Two-orbital bosons with pair exchange on the trellis lattice at filling 1

Each site of the infinite trellis lattice (the 3.3.3.4.4 tiling, of ladders joined by zigzag bonds) holds any number of bosons a and b, with n = n_a + n_b. A site has 2 leg bonds, 1 rung bond and 2 zigzag bonds.
H = −Σ_leg K_ij − Σ_rung K_ij − 2 Σ_zigzag K_ij + Σ u_i, with K_ij = a_i†a_j + b_i†b_j + h.c. and u = 36n(n − 1) − 6(a†² + b†²)(a² + b²).
Bound e, the lowest energy per site at mean density ⟨n⟩ = 1.

Bounds and percentage ranges are rounded outwards (lower ends down, upper ends up). Gaps and other percentages come from the printed numbers.

Anderson's bound writes H as a sum of overlapping cluster Hamiltonians h, each at least its lowest level. A chemical potential handles the density: replacing u by v = u − 3.3n shifts e by −3.3. Each h conserves N = Σ n, so small N can be diagonalized (levels at or near the minimum are rounded down, to certified floors). For the tail of large N, h is bounded by a sum of one-site floors, since ±K_ij ≤ n_i + n_j, and (a†² + b†²)(a² + b²) ≤ n² gives u ≥ −36n + 30n².
A leg bond has h = −K₁₂ + (1/7)(v₁ + v₂). On |b, b⟩, |a, b⟩, |a, a⟩, |b², 0⟩, |ab, 0⟩, |a², 0⟩ (symmetrized) it is [−33/35, 0, 0, −2, 0, 0; 0, −33/35, 0, 0, −2, 0; 0, 0, −33/35, 0, 0, −2; −2, 0, 0, 267/35, 0, −12/7; 0, −2, 0, 0, 327/35, 0; 0, 0, −2, −12/7, 0, 267/35]. For N = 0…2 the lowest levels are 0, −1.471, −1.4836. For whole n the floor is (30/7)n² − (463/70)n ≥ 5n − 513/70 on each end, so h ≥ 5N − 513/35, which is at least 0.3428 from N = 3 on.
A rung bond has the same h as a leg bond.
A zigzag bond has 2 times the h of a leg bond.
So e ≥ 3.3 − 1.4836 + 1/2 × (−1.4836) − 2.9672 ≥ −1.893.

Trial states bound e from above. The best Gutzwiller product of one-site states that was found has n = 1. On-site energy 0 and hopping 0 give e ≤ 0.000. Products of clusters of 2 sites, holding 1/2 of the zigzag bonds, give −0.165. Those of 3 sites, holding 1/3 of the leg bonds and 2/3 of the zigzag bonds, give −0.238. A pair gas starts from n = 1 everywhere, each site in its lowest state, with energy 0. Exciting a bond to the normalized first-order correction to its two sites costs Δ = 720/13, with matrix element τ = 1.961, 1.961 and 3.922 on leg, rung and zigzag bonds. Let ψ be the square root of a distribution that excites disjoint bonds with weight y² each, y = 0.035, 0.035 and 0.069. As ψ ≥ 0 and no off-diagonal element of H is positive, other hops can be dropped, and a bond that is excited with probability w adds at most w(Δ − 2τ/y). The monomer–dimer recursion gives w ≥ 0.001194, 0.001195 and 0.004660. With 1, 1/2 and 1 bonds per site that adds at most −0.373, so e ≤ −0.373.

In the table, a cluster's bonds first have equal weights within a class, each with its share of its ends. Then each u, n and bond gets its own weight. The chemical potential is optimized for every entry. Sectors up to the listed N (lower for a row's smaller clusters) are certified one by one, on symmetric states, which hold the lowest level by Perron–Frobenius. Gaps from the reweighted bounds to −0.373 are relative to T = 0.731, the size of the retained hopping energy in the pair gas.
clusters | sites | N ≤ | states in the largest sector | e ≥ (equal) | e ≥ (reweighted) | gap | seconds
bonds | 2, 2, 2 | 18 | 670 | −1.893 | −1.893 | 208% | 1
pairs of adjacent bonds of one class + rung bonds | 3, 3, 2 | 6 | 246 | −1.310 | −1.190 | 112% | 0.4
triangles + rung bonds | 3, 2 | 6 | 246 | −1.177 | −1.171 | 109% | 0.2
4-rings + zigzag bonds | 4, 2 | 8 | 1635 | −1.536 | −1.519 | 157% | 0.3
two triangles on one bond + rung bonds | 4, 2 | 8 | 3235 | −0.993 | −0.932 | 76% | 0.9

Once averaged over the lattice's symmetries, a state has the same ⟨n⟩, ⟨u⟩ and ⟨K⟩ throughout each class, and reweighting exploits that. The optimum of the equally weighted two triangles on one bond + rung bonds has these uncertified averages:
part | averages | its best share of the class's u or K
α: 2 sites of degree 3 | ⟨n⟩ = 1.00, ⟨u⟩ = 1.06 | 0.71
β: 2 sites of degree 2 | ⟨n⟩ = 1.00, ⟨u⟩ = 0.82 | 0.11
2 zigzag bonds α–β | ⟨K⟩ = 0.56 | 0.50
1 zigzag bond α–α | ⟨K⟩ = 0.52 | 0.50
2 leg bonds α–β | ⟨K⟩ = 0.47 | 1.00
γ: 2 sites of degree 1 | ⟨n⟩ = 1.00, ⟨u⟩ = 1.63 | 0.18
1 rung bond γ–γ | ⟨K⟩ = 1.01 | 1.00
After reweighting, ⟨u⟩ = 1.07 on sites, ⟨K⟩ = 0.53 on zigzag bonds, ⟨K⟩ = 0.53 on leg bonds and ⟨K⟩ = 0.83 on rung bonds. Leaving the weights of n, of u or of the bonds unoptimized gives −0.960, −0.992 or −0.956. With all weights free, also making equivalent sites agree on every P(n) up to n = 4 gives −0.912. Thus −0.912 ≤ e ≤ −0.373, and the Gutzwiller bound is too high by 51% to 125% of T.

With the hopping scaled by s, using reweighted two triangles on one bond + rung bonds:
s | e ≥ | Gutzwiller e ≤
1/4 | −0.051 | 0.000
1/2 | −0.214 | 0.000
3/4 | −0.503 | 0.000
5/4 | −1.506 | 0.000
3/2 | −2.224 | −0.056
2 | −4.051 | −1.081
As e is concave in s, the true hopping energy at s = 1 is at least (−4.051 + 0.373)/1 = −3.678 and at most (−0.373 + 0.051)/0.75 < −0.429.